Temple and Schur bounds for Cr₅ as a bow tie

All 5 sites are Cr³⁺ (s = 3/2). H = Σ J Sᵢ·Sⱼ over 6 bonds (model values, cm⁻¹):
J = 16 on 1–5
J = 14 on 2–3
J = 12 on 1–2, 1–3, 1–4, 4–5
Bound E(S), the lowest energy of total spin S, and find the ground state's spin.

Bounds are rounded outwards (lower ones down, upper ones up), and the terms of Schur's sum are rounded up. Errors and differences come from the printed numbers.

With S(…) summing spins, H is H₀ = 14 S₂·S₃ + 12 S₄·S₅ + 12 S₁·S(2,3,4,5) plus V = 4 S₁·S₅. If S(2,3), S(4,5) and S(2,3,4,5) have spins a, b and c, H₀ has Kambe's levels ε = 7 a(a+1) + 6 b(b+1) − 6 c(c+1) + 6 S(S+1) − 120. Also 4 S₁·S₅ ≥ −4×(3/2)×(3/2 + 1) = −15.

By Weyl, a sector's nth level is at least its nth ε − 15; ρ is this bound for n = 2. Its first Kambe state has ⟨H⟩ = η ≥ E, where each bond of V adds J × projection factors × the dot product of the groups it joins. V's squared elements w to other states follow from 6j symbols, and only nonzero ones are listed. Temple gives E ≥ η − Σw/(ρ − η) if η < ρ. The Schur complement gives E ≥ L if L < ρ and Σ w/(ε − 15 − L) ≤ η − L.

S = 1/2, 20 multiplets: (a, b, c) = (1, 1, 2) at ε = −125.5, (0, 1, 1) at −115.5, (0, 2, 2) at −115.5, (1, 0, 1) at −113.5, …
  η = −125.5 + 4×(1/4)×(−9/2) = −130, and ρ = −130.5.
  To (1, 0, 1) at −113.5: w = 4²×25/32 = 12.5
  To (1, 1, 1) at −101.5: w = 4²×5/64 = 1.25
  To (1, 2, 2) at −101.5: w = 4²×81/80 = 16.2
  To (1, 2, 1) at −77.5: w = 4²×1/80 = 0.2
  Temple fails, as η ≥ ρ.
  Schur: L = −133.53 works, as 12.5/5.03 + 1.25/17.03 + 16.2/17.03 + 0.2/41.03 ≤ 2.486 + 0.074 + 0.952 + 0.005 = 3.517 ≤ 3.53.

S = 3/2, 34 multiplets: (a, b, c) = (1, 2, 3) at ε = −119.5, (2, 1, 3) at −115.5, (1, 1, 2) at −107.5, (0, 0, 0) at −97.5, …
  η = −119.5 + 4×(1/3)×(−6) = −127.5, and ρ = −130.5.
  To (1, 1, 2) at −107.5: w = 4²×63/50 = 20.16
  To (1, 2, 2) at −83.5: w = 4²×7/40 = 2.8
  To (1, 3, 3) at −83.5: w = 4²×1/4 = 4
  To (1, 3, 2) at −47.5: w = 4²×1/400 = 0.04
  Temple fails, as η ≥ ρ.
  Schur: L = −130.51 works, as 20.16/8.01 + 2.8/32.01 + 4/32.01 + 0.04/68.01 ≤ 2.517 + 0.088 + 0.125 + 0.001 = 2.731 ≤ 3.01. Only L < ρ stops L from rising, although V doesn't couple the first state to the second.

Diagonalization certifies −131.46658 ≤ E(1/2) ≤ −131.46657. Errors from that upper end, relative to η − E ≈ −130 + 131.46657 = 1.46657, with Schur and Ritz keeping the lowest Kambe states exactly:
  Weyl: ≥ −140.5 (616%)
  1 to 3 states: ≥ −133.53 (141%), ≤ −130 (100%)
  5 states: ≥ −131.77 (21%), ≤ −130.72 (51%)
  9 states: ≥ −131.46677 (0.014%), ≤ −131.4632 (0.23%)
  16 states: ≥ −131.46658 (<0.01%), ≤ −131.46657 (<0.01%)
Second-order perturbation theory, −130 − 12.5/12 − 1.25/24 − 16.2/24 − 0.2/48 ≈ −131.77, is too low by 21% of η − E.

For other spins Weyl gives E(5/2) ≥ −124.5 from (2, 2, 4), E(7/2) ≥ −106.5 from (2, 3, 5), E(9/2) ≥ −82.5 from (3, 3, 6), and no less for the rest. So S = 1/2 is lowest, by between −130.51 + 131.46657 = 0.95657 and −127.5 + 131.46658 = 3.96658 cm⁻¹.